He⁺ in a spherical cavity with a screening cloud: hypervirial bounds

In atomic units, H = −½∇² − 2/r + 1 − (1/27)r² acts in the 3D continuum region r < 3, with ψ = 0 at r = 3. The terms after the first two are the potential of a uniform cloud of charge −2 that fills the ball. Use moments of the density to locate E, the lowest level with ℓ = 1, and its force on the wall at r = R = 3, meaning −∂E/∂R at fixed potential. Levels are counted within that sector.

Bounds, including intermediate ones, are rounded outwards (lower ones down, upper ones up), and the e at which the search starts is rounded down. Gaps come from the printed numbers.

With r = 3x and e = 18E, u = r × (radial function) obeys −u″ + Qu = eu, where Q = 2/x² − 12/x + 18 − 6x². Let ∫u² dx = 1 and w = u′(1)². For g(0) = 0, the commutator with g∂ + ∂g gives ⟨Dg⟩ = g(1)w, where Dg = ½g‴ + 2(e − Q)g′ − Q′g. So
  g = x: w = 2e + 12⟨1/x⟩ − 36 + 24⟨x²⟩
  g = x²: w = 4e⟨x⟩ − 4⟨1/x⟩ + 36 − 72⟨x⟩ + 36⟨x³⟩
  g = x³: w = 6e⟨x²⟩ − 5 + 60⟨x⟩ − 108⟨x²⟩ + 48⟨x⁴⟩
  g = x⁴: w = 8e⟨x³⟩ + 84⟨x²⟩ − 144⟨x³⟩ + 60⟨x⁵⟩
  g = x⁵: w = 10e⟨x⁴⟩ + 14⟨x²⟩ + 108⟨x³⟩ − 180⟨x⁴⟩ + 72⟨x⁶⟩
  g = x⁶: w = 12e⟨x⁵⟩ + 40⟨x³⟩ + 132⟨x⁴⟩ − 216⟨x⁵⟩ + 84⟨x⁷⟩
  g = x⁷: w = 14e⟨x⁶⟩ + 81⟨x⁴⟩ + 156⟨x⁵⟩ − 252⟨x⁶⟩ + 96⟨x⁸⟩
If Dg > 0 inside and g(1) ≤ 0, the two sides have opposite signs, so no level has that e. Dg is linear in e, so checking two energies excludes all between. The windows below are placed knowing the levels, from local-energy bounds.

The terms 1 − (1/27)r² are at least 2/3. Removing the wall at r = 3 lowers every level, to the Coulomb level n = 1 + 1 = 2, so E ≥ −2²/(2·2²) + 2/3 ≥ 0.1666. The search therefore starts at e = 2.

g = x − 3x² + 2x³ has g(1) = 0 and
  x·Dg = e(2x − 12x² + 12x³) + 24 − 154x + 336x² − 192x³ − 108x⁴ + 96x⁵.
At e = 2 that is 24 − 150x + 312x² − 168x³ − 108x⁴ + 96x⁵, which stays above 1.3 on 0 < x < 1, coming closest near x = 0.38.
At e = 5 that is 24 − 144x + 276x² − 132x³ − 108x⁴ + 96x⁵, which stays above 0.31 on 0 < x < 1, coming closest near x = 0.41.
This excludes 2 ≤ e ≤ 5.

g = x + 3x² − 31x³ + 60x⁴ − 46x⁵ + 13x⁶ has g(1) = 0 and
  x·Dg = e(2x + 12x² − 186x³ + 480x⁴ − 460x⁵ + 156x⁶) + 227x − 2076x² + 7768x³ − 12980x⁴ + 8508x⁵ + 792x⁶ − 3312x⁷ + 1092x⁸.
At e = 5 that is 237x − 2016x² + 6838x³ − 10580x⁴ + 6208x⁵ + 1572x⁶ − 3312x⁷ + 1092x⁸, which stays above 1.5x on 0 < x < 1, coming closest near x = 0.76.
At e = 9 that is 245x − 1968x² + 6094x³ − 8660x⁴ + 4368x⁵ + 2196x⁶ − 3312x⁷ + 1092x⁸, which stays above 0.37x on 0 < x < 1, coming closest near x = 0.59.
This excludes 5 ≤ e ≤ 9.

g = x + 3x² − 148x³ + 631x⁴ − 1032x⁵ + 742x⁶ − 197x⁷ has g(1) = 0 and
  x·Dg = e(2x + 12x² − 888x³ + 5048x⁴ − 10320x⁵ + 8904x⁶ − 2758x⁷) + 812x − 9096x² + 54564x³ − 172532x⁴ + 260643x⁵ − 153144x⁶ − 24660x⁷ + 62328x⁸ − 18912x⁹.
At e = 21 that is 854x − 8844x² + 35916x³ − 66524x⁴ + 43923x⁵ + 33840x⁶ − 82578x⁷ + 62328x⁸ − 18912x⁹, which stays above 2.5x on 0 < x < 1, coming closest near x = 0.66.
At e = 28 that is 868x − 8760x² + 29700x³ − 31188x⁴ − 28317x⁵ + 96168x⁶ − 101884x⁷ + 62328x⁸ − 18912x⁹, which stays above 0.67x on 0 < x < 1, coming closest near x = 0.77.
This excludes 21 ≤ e ≤ 28.

Local-energy bounds show that the lowest level is the only one between e = 9 and 21, with the next Δ ≈ 34.0 higher. For each degree of g, linear programs extend chains of excluded windows inwards from those two values until the steps become small, each aimed part of the way to the known level and checked exactly. On what is left, any g with g(1) = 1 puts w between the extremes of Dg.
degree | new windows | e ≥ | e ≤ | gap/Δ | w ≥ | w ≤ | seconds
4 | 0 | 9 | 21 | 0.35 | 14 | 42 | 0.07
6 | 3 | 9 | 21 | 0.35 | 16 | 42 | 0.1
8 | 16 | 11.70 | 12.65 | 0.028 | 20.8 | 22.9 | 0.4
10 | 13 | 12.184 | 12.258 | 0.0022 | 21.87 | 22.04 | 0.5
12 | 17 | 12.206 | 12.221 | 4.4e-4 | 21.920 | 21.952 | 0.7
14 | 11 | 12.2091 | 12.2174 | 2.4e-4 | 21.925 | 21.945 | 0.7
16 | 9 | 12.2104 | 12.2126 | 6.5e-5 | 21.9288 | 21.9335 | 0.8
The best of these give 0.67835 ≤ E ≤ 0.67848, and the force w/(2R³) = w/54 lies between 0.406088 and 0.406176.

The eigenfunction has e ≈ 12.21, ⟨1/x⟩ ≈ 2.185, ⟨x⟩ ≈ 0.5246 and ⟨x²⟩ ≈ 0.3037 (uncertified), so the first relation reads w ≈ 24.42 + 26.22 − 36.00 + 7.29 ≈ 21.9.